Bounds on the strength of the ¹A₁ → ¹B₂ line of 1,3-dithiolium

1,3-Dithiolium, C₃H₃S₂⁺, is the planar ring S–CH–S–CH–CH, numbered 1 to 5 in that order. The ring atoms lie on a circle in the yz plane, with z pointing from its centre to C2 and numbers increasing from +z towards +y, and outside bonds are radial. Its bonds, and their symmetric copies, are S1–C2 = 1.69, S3–C4 = 1.71, C4–C5 = 1.38 and C–H = 1.09 Å. Ĥ is the Coulomb Hamiltonian of 6 π electrons (46 more are frozen) in 5 orbitals: π₁² π₂² π₃² of Hartree–Fock (RHF) in cc-pVDZ, and the 2 virtual π combinations closest to the STO-3G space. Its rounded integrals define a finite-basis problem, not the continuum one. Energies are in mEh, with totals counted from E(RHF) = −910.114 Eh. The Fock levels are π₁ −767 (26% each on S1 and S3), π₂ −604 (45% each on S1 and S3), π₃ −581 (32% each on C4 and C5), π₄ −88 (52% on C2) and π₅ 37 (45% each on C4 and C5). Percentages are uncertified weights of orbitals on atoms and, below, of vectors in excitations i → a of the RHF determinant (only the largest are listed). The active orbitals are then relaxed to minimize the mean energy of the two states below (CASSCF), and keep their names.

ψ₀ is the lowest of 28 ¹A₁ states and ψ₁ the lowest of 22 ¹B₂ states (in C₂v), ω above it. Bound T = |⟨ψ₁|Σy|ψ₀⟩|, with the sum over electrons, in bohr, and this component's oscillator strength f = ⅔ωT² (ω in Eh), given sharp floors under the next level of each symmetry. The trial pairs φ₀, φ₁ start from the determinant with RHF's occupations and its best combination of single excitations (rank 0/1), and are improved by the Ritz method in their Krylov spaces. Bounds are rounded outwards. Widths are taken from the printed bounds; other table entries, intermediate steps and diagnostics use unrounded values.

As an exception, the bounds on f come from the printed ones on T and ω. The sines s₀ and s₁ and the margin e are rounded up.

ψ₁ is 75% π₂ → π₄, 10% π₂ π₃ → π₄² and 5.1% π₁ π₂ → π₄². The second levels, rounded down and proved by untimed Cholesky factorizations, are β = 170 for ¹A₁ (57% π₃ → π₄) and 263 for ¹B₂ (44% π₃ → π₅). Filling the highest eigenvalues of y in these orbitals, 2.54, 1.37 and 0, with 6 electrons gives ‖Σy‖ ≤ 7.9.

A trial state with mean energy E and spread σ is within an angle tan θ ≤ σ/(β − E) of its target; call the resulting sines s₀ and s₁. Let t = |⟨φ₁|Σy|φ₀⟩|, and let Δ_j = √(‖Σy φ_j‖² − t²) be the size of whatever else the operator makes of φ_j. Splitting each ψ along and across its φ, Cauchy–Schwarz puts T within e = s₁Δ₀ + s₀Δ₁ + s₀s₁‖Σy‖ of t cos θ₀ cos θ₁.

At Krylov 4, tan θ₀ ≤ 7.482/(170 + 46.48) and tan θ₁ ≤ 20.11/(263 − 170.12), so s₀ = 0.0346 and s₁ = 0.212. There t = 1.394, Δ₀ = 1.88 (81% π₃ → π₅ and 9.1% π₂ → π₄) and Δ₁ = 2.25 (26% π₁ → π₄ and 24% π₂² → π₄²). So e = 0.212×1.88 + 0.0346×2.25 + 0.0346×0.212×7.9 ≈ 0.54, and T lies between 0.9768×1.394 − e and 1.394 + e, in [0.8, 2.0]. Temple's corrections σ²/(β − E) are 0.259 and 4.35, which put ω in [212.2, 216.9] about E₁ − E₀ = 216.61.
trial pair | dimensions | ms | t | Δ₀ | Δ₁ | s₀ | s₁ | T | ω | f
rank 0/1 | 1/3 | 0.3 | 1.360 | 2.44 | 3.07 | 0.723 | 1.00 | [0, 12] | [−53053, 446] | ≤ 43
Krylov 2 | 2/2 | 0.3 | 1.288 | 1.96 | 2.35 | 0.277 | 0.850 | [0, 5.5] | [55, 254] | [0, 5.2]
Krylov 4 | 4/4 | 0.7 | 1.394 | 1.88 | 2.25 | 0.0346 | 0.212 | [0.8, 2.0] | [212.2, 216.9] | [0.09, 0.58]
Krylov 6 | 6/6 | 1 | 1.469 | 1.84 | 2.31 | 0.00825 | 0.0914 | [1.27, 1.67] | [215.02, 215.83] | [0.23, 0.41]
Krylov 8 | 8/8 | 2 | 1.523 | 1.78 | 2.33 | 0.00153 | 0.0352 | [1.45, 1.59] | [215.47, 215.59] | [0.302, 0.364]

At Krylov 8, 94% of e comes from the upper state's angle alone; the upper state is 94 below its β, and the lower one 217. T's interval, of first order in the errors, is 9.2% of its middle wide, while ω's, of second order, is 0.056%. This space has no diffuse or outer correlating orbitals, so the real line can lie far from the model's. The starting pair gives f = 0.321, inside the enclosure.